Quantum bond vibrations in a C₁₃H₁₁⁺ skeleton with one five-membered ring and one six-membered ring

In a Su–Schrieffer–Heeger model without Coulomb terms, 12 π electrons in all, each of spin ½, move on 13 carbon atoms, bonded along 1–2–3–4–5–6–7–8–3, 4–9–10–11–12–13–9. The one-electron matrix h has −t on each of the 14 bonds, and each t is the coordinate of its own untruncated oscillator, with the potential (t − 1)²/κ and the quantum ω. In units of an unstrained bond's hopping, κ = 1 and ω = 0.2. Enclose the ground energy E, counted from the free oscillators' zero-point energy.

Bounds are rounded outwards (lower ones down, upper ones up), and both terms of a bond's energy are rounded so as to lower it. The tables' gaps come from the printed numbers.

At t = 1, det(x + h) = (x² + x − 1)(x² − 2)(x⁹ − x⁸ − 10x⁷ + 9x⁶ + 30x⁵ − 23x⁴ − 29x³ + 18x² + 8x − 4). The occupied Hückel levels are −2.350, −1.944, −1.414, −1.179, −0.745, −0.618, which before rounding give −16.501. A Lewis structure that doubles 2–3, 4–9, 5–6, 7–8, 10–11, 12–13, at t = 2, gives E ≤ −6·3 = −18.

At any geometry the electrons' energy is at least −tr|X| − μ, with X = h − μ, and tr|X| ≤ tr(A + XA⁻¹X)/2 for every matrix A > 0. That is quadratic in the t's, so H lies above a set of softened harmonic oscillators. For μ = 0 and a diagonal A, each atom adds −A/2. A bond gains −ct², with c the mean of 1/A on its two atoms, and its ground energy is −c/(1 − κc) + (ω/2)(√(1 − κc) − 1).
A = 2.5, as in McClelland's bound, gives E ≥ −13·1.25 − 14(0.6667 + 0.0226) = −25.9002. Better, take A = 1.9 on the one atom with one bond, 2.4 on the nine atoms with two bonds and 2.8 on the three atoms with three bonds:
one bond of type 1–2: c = 215/456, 1 − κc = 241/456, energy −0.8922 − 0.0274
six bonds of type 2–2: c = 5/12, 1 − κc = 7/12, energy −0.7143 − 0.0237
five bonds of type 2–3: c = 65/168, 1 − κc = 103/168, energy −0.6311 − 0.0217
two bonds of type 3–3: c = 5/14, 1 − κc = 9/14, energy −0.5556 − 0.0199
So E ≥ −(1·1.9 + 9·2.4 + 3·2.8)/2 − 1·0.9196 − 6·0.738 − 5·0.6528 − 2·0.5755 = −25.7126.

From above, relaxing the bonds to t = 1 + κp, with p the bond order, moves the levels to −3.63, −3.06, −2.36, −1.86, −1.38, −1.38, at an elastic cost of 5.476. From the unrounded levels, that determinant gives E ≤ −21.861, and mixing in states with one phonon and one electron–hole pair gives E ≤ −21.985 (30 ms). The unrounded levels' HOMO–LUMO gap goes from 0.212 to 1.034. The tables give upper minus lower bound relative to the upper bound's gain over Hückel, here 5.484. The choice A = |X|, with μ at the Fermi level, makes the inequality exact at one geometry. At the relaxed one its diagonal is 1.80, 2.27, 2.39, 2.48, 2.13, 2.23, 2.15, 2.19, 2.22, 2.11, 2.06, 2.06, 2.11. The first two rows are worked above, and the last bound is a separate certificate with a full matrix A.
A | E ≥ | gap
a number | −25.9002 | 71%
by number of bonds | −25.7126 | 68%
|X| with every t ≈ 1.59 | no bound: the oscillators are unstable | undefined
|X| at the relaxed geometry | no bound: the oscillators are unstable | undefined
optimized (50 ms) | −22.583 | 11%

The optimized A leaves frequencies of 0.18, 0.23, 0.45, 0.48, 0.50, 0.57, 0.60, 0.62, 0.62, 0.66, 0.72, 0.73, 0.76, 0.78 times ω. Against the determinant it loses 0.722, 15% of that in the potential's minimum and 85% in zero-point energy, while the phonon admixture gains 0.124. Uncertified:
bonds | Hückel p | relaxed t | mean t in the lower bound
1–2 | 0.80 | 1.90 | 1.87
2–3 | 0.51 | 1.39 | 1.39
3–4 | 0.41 | 1.44 | 1.47
3–8 | 0.60 | 1.64 | 1.60
4–5 | 0.51 | 1.47 | 1.52
4–9 | 0.61 | 1.66 | 1.53
5–6 | 0.74 | 1.76 | 1.70
6–7 | 0.56 | 1.56 | 1.58
7–8 | 0.69 | 1.68 | 1.66
9–10, 9–13 | 0.40 | 1.33 | 1.42
10–11, 12–13 | 0.82 | 1.90 | 1.71
11–12 | 0.38 | 1.23 | 1.42

one change | range of relaxed t | E ≥, relaxed A | E ≥, optimized A | E ≤ | gap
ω = 0.03 | as above | unstable | −22.032 | −21.882 | 2.8%
ω = 0.3 | as above | unstable | −22.878 | −22.037 | 15%
ω = 0.5 | as above | unstable | −23.421 | −22.128 | 23%
ω = 1 | as above | unstable | −24.610 | −22.307 | 40%
κ = 0.1 | 1.04 to 1.08 | −17.165 | −17.154 | −17.045 | 20%
κ = 0.2 | 1.07 to 1.17 | −17.808 | −17.780 | −17.589 | 18%
κ = 0.3 | 1.10 to 1.26 | −18.441 | −18.394 | −18.134 | 16%
κ = 1.2 | 1.25 to 2.09 | unstable | −23.773 | −23.096 | 10%
κ = 1.5 | 1.29 to 2.38 | unstable | −25.561 | −24.769 | 9.6%